Sums of squares for a spin-½ chain with XZ, ZX, X and Z terms

Each site n ∈ ℤ has a spin ½, with Pauli matrices Xₙ, Yₙ, Zₙ, and

H = Σₙ [XₙZₙ₊₁ + ZₙXₙ₊₁ − 2 Xₙ + 0.5 Zₙ].

Bound the ground-state energy per site, e, by writing H as a constant plus squares.

Bounds are rounded outwards (lower ones down, upper ones up), but values after ≈ are rounded to the nearest. Gaps come from the printed numbers.

Term by term, e ≥ −4.5. Anticommuting terms do better: (X₁Z₂ + 0.5Z₁)² = 1.25 and (Z₁X₂ − 2X₁)² = 5, so e ≥ −√1.25 − √5 ≥ −3.355.

A square A†A has a nonnegative mean, and a Pauli string's lies in [−1, 1]. Write ≃ for equality once summed over translates.
A = 3 − 2X₂ + 2X₁Z₂ has A†A = 17 − 12X₂ + 12X₁Z₂ ≃ 17 − 12X₁ + 12X₁Z₂.
B = 3 − 2X₁ + 2Z₁X₂ has B†B = 17 − 12X₁ + 12Z₁X₂.
The summand of H is then ≃ (1/12) A†A + (1/12) B†B − 17/6 + (1/2) Z₁, so e ≥ −17/6 − 1/2 = −10/3 ≈ −3.3333.

A better choice:
C = 7 − 10X₂ + 3iY₂ − 2Z₃ + 3iX₁Y₂ + Z₂X₃ has C†C = 172 + 18X₁ − 140X₂ + 60Z₂ − 28Z₃ + 60X₁Z₂ + 6X₂X₃ + 40X₂Z₃ + 14Z₂X₃ + 6X₁X₂X₃ ≃ 172 − 122X₁ + 32Z₁ + 6X₁X₂ + 100X₁Z₂ + 14Z₁X₂ + 6X₁X₂X₃.
D = 10 − iY₂ − 6X₃ + 3Z₃ − iX₁Y₂ + 3Z₂X₃ + 3Z₃X₄ has D†D = 165 + 2X₁ − 36Z₂ − 120X₃ + 60Z₃ + 18X₄ − 6X₂X₃ + 60Z₂X₃ + 60Z₃X₄ − 6X₁X₂X₃ ≃ 165 − 100X₁ + 24Z₁ − 6X₁X₂ + 120Z₁X₂ − 6X₁X₂X₃.
The summand of H is then ≃ 0.01 C†C + 0.00717 D†D − 2.90305 − 0.063 X₁ + 0.00792 Z₁ − 0.01698 X₁X₂ − 0.0004 Z₁X₂ − 0.01698 X₁X₂X₃, so e ≥ −3.00833, after subtracting the sizes of the leftover strings.

A better choice:
E = 3 − 2X₁ − 4X₂ + 4iY₂ − 3Z₂ + Z₂X₃ has E†E = 55 − 12X₁ − 48X₂ + 14Z₂ − 6X₃ + 16X₁X₂ + 12X₁Z₂ + 8X₂X₃ + 6Z₂X₃ − 4X₁Z₂X₃ ≃ 55 − 66X₁ + 14Z₁ + 24X₁X₂ + 12X₁Z₂ + 6Z₁X₂ − 4X₁Z₂X₃.
F = 11 − 3X₁ − 5X₂ + 2Z₂ + 3Z₁X₂ + 3Z₂X₃ has F†F = 177 − 66X₁ − 30Z₁ − 110X₂ + 44Z₂ + 12X₃ + 30X₁X₂ − 12X₁Z₂ + 66Z₁X₂ + 66Z₂X₃ − 18X₁Z₂X₃ ≃ 177 − 164X₁ + 14Z₁ + 30X₁X₂ − 12X₁Z₂ + 132Z₁X₂ − 18X₁Z₂X₃.
G = 4 − 11X₂ + 3iY₂ + 3X₃ − 3Z₃ + 4iX₁Y₂ − Z₃X₄ has G†G = 181 + 24X₁ − 88X₂ + 66Z₂ + 24X₃ − 24Z₃ + 6X₄ + 88X₁Z₂ − 66X₂X₃ + 66X₂Z₃ − 8Z₃X₄ + 22X₂Z₃X₄ ≃ 181 − 34X₁ + 42Z₁ − 66X₁X₂ + 154X₁Z₂ − 8Z₁X₂ + 22X₁Z₂X₃.
The summand of H is then ≃ 0.0083 E†E + 0.00753 F†F + 0.00643 G†G − 2.95314 + 0.00134 X₁ + 0.00832 Z₁ − 0.00072 X₁X₂ + 0.00054 X₁Z₂ + 0.00768 Z₁X₂ + 0.02728 X₁Z₂X₃, so e ≥ −2.99902, after subtracting the sizes of the leftover strings.

Matrix-product states of bond dimension χ give e ≤ −2.942989 (χ = 2) and −2.943037 (χ = 4 to 32). From its unrounded means, the best has ⟨E†E⟩ = 1.25, ⟨F†F⟩ = 1.3 and ⟨G†G⟩ = 1.9. With their weights these contribute 0.0104 + 0.0098 + 0.0122 = 0.0324 to its excess of about 0.0560 over −2.99902, and the leftover strings the rest. The best product state found has −2.865037, which puts the correlation energy at about 0.078000. Gaps to −2.943037 below are fractions of that.

A semidefinite program finds the best squares built from all strings, of limited length, in a window of sites, with leftover terms of H bounded by their size:

most factors | most sites spanned | window | strings | e ≥ | gap | time
1 | 1 | 4 | 13 | −2.998 | 70% | 0.01 s
1 | 1 | 12 | 37 | −2.988 | 58% | 0.02 s
2 | 2 | 4 | 40 | −2.9451 | 2.6% | 0.03 s
2 | 2 | 10 | 112 | −2.943061 | 0.031% | 0.3 s
2 | 3 | 6 | 100 | −2.943114 | 0.099% | 0.3 s
3 | 3 | 4 | 112 | −2.9451 | 2.6% | 0.2 s
3 | 3 | 6 | 208 | −2.943113 | 0.097% | 3 s
2 | 3 | 10 | 184 | −2.943040 | 0.0038% | 3 s

So −2.943040 ≤ e ≤ −2.943037. The lower bound comes from the row (2, 3, 10), by a separate certificate that is not printed. The row (2, 2, 10) falls from −2.943061 to −2.94346 when the squares may not use Yₙ anywhere, −2.94316 without Zₙ, −2.943131 without ZₙZₙ₊₁, −2.943108 without XₙXₙ₊₁, −2.943102 without Xₙ, −2.943073 without the identity, −2.943072 without ZₙXₙ₊₁ and −2.943072 without XₙZₙ₊₁. Other strings, which it uses no more than these, were not tested.

uncertified mean | best row's optimum | trial state
XₙZₙ₊₁ | −0.539 | −0.539
ZₙXₙ₊₁ | −0.539 | −0.539
Xₙ | 0.791 | 0.791
Zₙ | −0.564 | −0.564
XₙXₙ₊₁ | 0.586 | 0.586
XₙZₙ₊₁Xₙ₊₂ | −0.505 | −0.505